The saturation field of a Heisenberg magnet on a graph of six sites and eight bonds

Site i has spin sᵢ and spin vector Sᵢ (ħ = 1). When −BΣᵢ Sᵢᶻ is added, the fully polarized state is a ground state exactly when B ≥ B*. Enclose B* for
  (a) H = S₁·S₂ + S₂·S₃ + S₂·S₄ + S₂·S₅ + S₂·S₆ + S₃·S₆ + S₄·S₆ + S₅·S₆, with spin 1 on sites 1, 3, 4 and 5; 2 on sites 2 and 6
  (b) H = S₁·S₂ + S₂·S₃ + S₂·S₄ + S₂·S₅ + S₂·S₆ + S₃·S₆ + S₄·S₆ + S₅·S₆, with all spins 1/2
  (c) H = S₁·S₂ + S₂·S₃ + S₂·S₄ + S₂·S₅ + S₂·S₆ + S₃·S₆ + S₄·S₆ + S₅·S₆, with all spins 1
  (d) H = 3S₁·S₂ + 3S₂·S₃ + 3S₂·S₄ + 3S₂·S₅ + 2S₂·S₆ + 2S₃·S₆ + 2S₄·S₆ + 2S₅·S₆, with all spins 1

(a) Put nᵢ = sᵢ − Sᵢᶻ ≥ 0 and let J be the couplings. Counted from the polarized state, the energy is Σ Jnᵢnⱼ + Σ (B − Σⱼ Jsⱼ)nᵢ plus the transverse exchange. With |A|² = A†A, that exchange is the cross part of W/2, where
  W = (1/6)|6S₁⁺ + S₂⁺|² + (1/4)|S₂⁺ + 4S₃⁺ + S₆⁺|² + (1/4)|S₂⁺ + 4S₄⁺ + S₆⁺|² + (1/12)|2S₂⁺ + 6S₅⁺ + 3S₆⁺|² + (1/4)|−2S₅⁺ + S₆⁺|².
The rest of W is Σ κᵢSᵢ⁻Sᵢ⁺, and Sᵢ⁻Sᵢ⁺ = nᵢ(2sᵢ + 1 − nᵢ) ≤ 2sᵢnᵢ. Both W and Σ Jnᵢnⱼ are nonnegative and can be dropped. So no number of flips lowers the energy once B ≥ Σⱼ Jsⱼ + κᵢsᵢ at every site:
site | Σⱼ Jsⱼ | κᵢ | field
1 | 2 | 6 | 8
2 | 6 | 1/6 + 1/4 + 1/4 + 1/3 = 1 | 8
3 | 4 | 4 | 8
4 | 4 | 4 | 8
5 | 4 | 3 + 1 = 4 | 8
6 | 5 | 1/4 + 1/4 + 3/4 + 1/4 = 3/2 | 8
So B* ≤ 8.

One magnon, made by Σ uᵢSᵢ⁻, lowers the energy if B < Σ Jsᵢsⱼ(uᵢ − uⱼ)²/Σ sᵢuᵢ². With u = (−1, 3, −1, −1, −1, −1),
  B* ≥ [12·4²]/[6·1² + 2·3²] = 8. The bounds meet, so B* = 8.

(b) Now
  W = (1/5)|5S₁⁺ + S₂⁺|² + (1/4)|S₂⁺ + 4S₃⁺ + S₆⁺|² + (1/4)|S₂⁺ + 4S₄⁺ + S₆⁺|² + (1/30)|3S₂⁺ + 10S₅⁺ + 5S₆⁺|² + (2/3)|S₅⁺ − S₆⁺|².
It is enough that B reach these fields:
site | Σⱼ Jsⱼ | κᵢ | field
1 | 1/2 | 5 | 3
2 | 5/2 | 1/5 + 1/4 + 1/4 + 3/10 = 1 | 3
3 | 1 | 4 | 3
4 | 1 | 4 | 3
5 | 1 | 10/3 + 2/3 = 4 | 3
6 | 2 | 1/4 + 1/4 + 5/6 + 2/3 = 2 | 3
So B* ≤ 3.

With u = (−1, 5, −1, −1, −1, −1),
  B* ≥ [(5/4)·6²]/[(5/2)·1² + (1/2)·5²] = 3. The bounds meet, so B* = 3.

(c) Now
  W = (1/5)|5S₁⁺ + S₂⁺|² + (1/4)|S₂⁺ + 4S₃⁺ + S₆⁺|² + (1/4)|S₂⁺ + 4S₄⁺ + S₆⁺|² + (1/30)|3S₂⁺ + 10S₅⁺ + 5S₆⁺|² + (2/3)|S₅⁺ − S₆⁺|².
It is enough that B reach these fields:
site | Σⱼ Jsⱼ | κᵢ | field
1 | 1 | 5 | 6
2 | 5 | 1/5 + 1/4 + 1/4 + 3/10 = 1 | 6
3 | 2 | 4 | 6
4 | 2 | 4 | 6
5 | 2 | 10/3 + 2/3 = 4 | 6
6 | 4 | 1/4 + 1/4 + 5/6 + 2/3 = 2 | 6
So B* ≤ 6.

With u = (−1, 5, −1, −1, −1, −1),
  B* ≥ [5·6²]/[5·1² + 5²] = 6. The bounds meet, so B* = 6.

(d) Now
  W = (1/14)|14S₁⁺ + 3S₂⁺|² + (1/12)|3S₂⁺ + 12S₃⁺ + 2S₆⁺|² + (1/12)|3S₂⁺ + 12S₄⁺ + 2S₆⁺|² + (1/42)|6S₂⁺ + 21S₅⁺ + 7S₆⁺|² + (3/2)|S₅⁺ − S₆⁺|² + (17/3)|S₆⁺|².
It is enough that B reach these fields:
site | Σⱼ Jsⱼ | κᵢ | field
1 | 3 | 14 | 17
2 | 14 | 9/14 + 3/4 + 3/4 + 6/7 = 3 | 17
3 | 5 | 12 | 17
4 | 5 | 12 | 17
5 | 5 | 21/2 + 3/2 = 12 | 17
6 | 8 | 1/3 + 1/3 + 7/6 + 3/2 + 17/3 = 9 | 17
So B* ≤ 17.

With u = (−1, 4, −1, −1, −1, 0),
  B* ≥ [12·5² + 2·4² + 6·1²]/[4·1² + 4²] = 169/10 = 16.9.

Hence 16.9 ≤ B* ≤ 17, a gap of 0.59% of the lower bound. Numerically (uncertified) B* ≈ 16.9380, so the upper bound has 62% of the slack.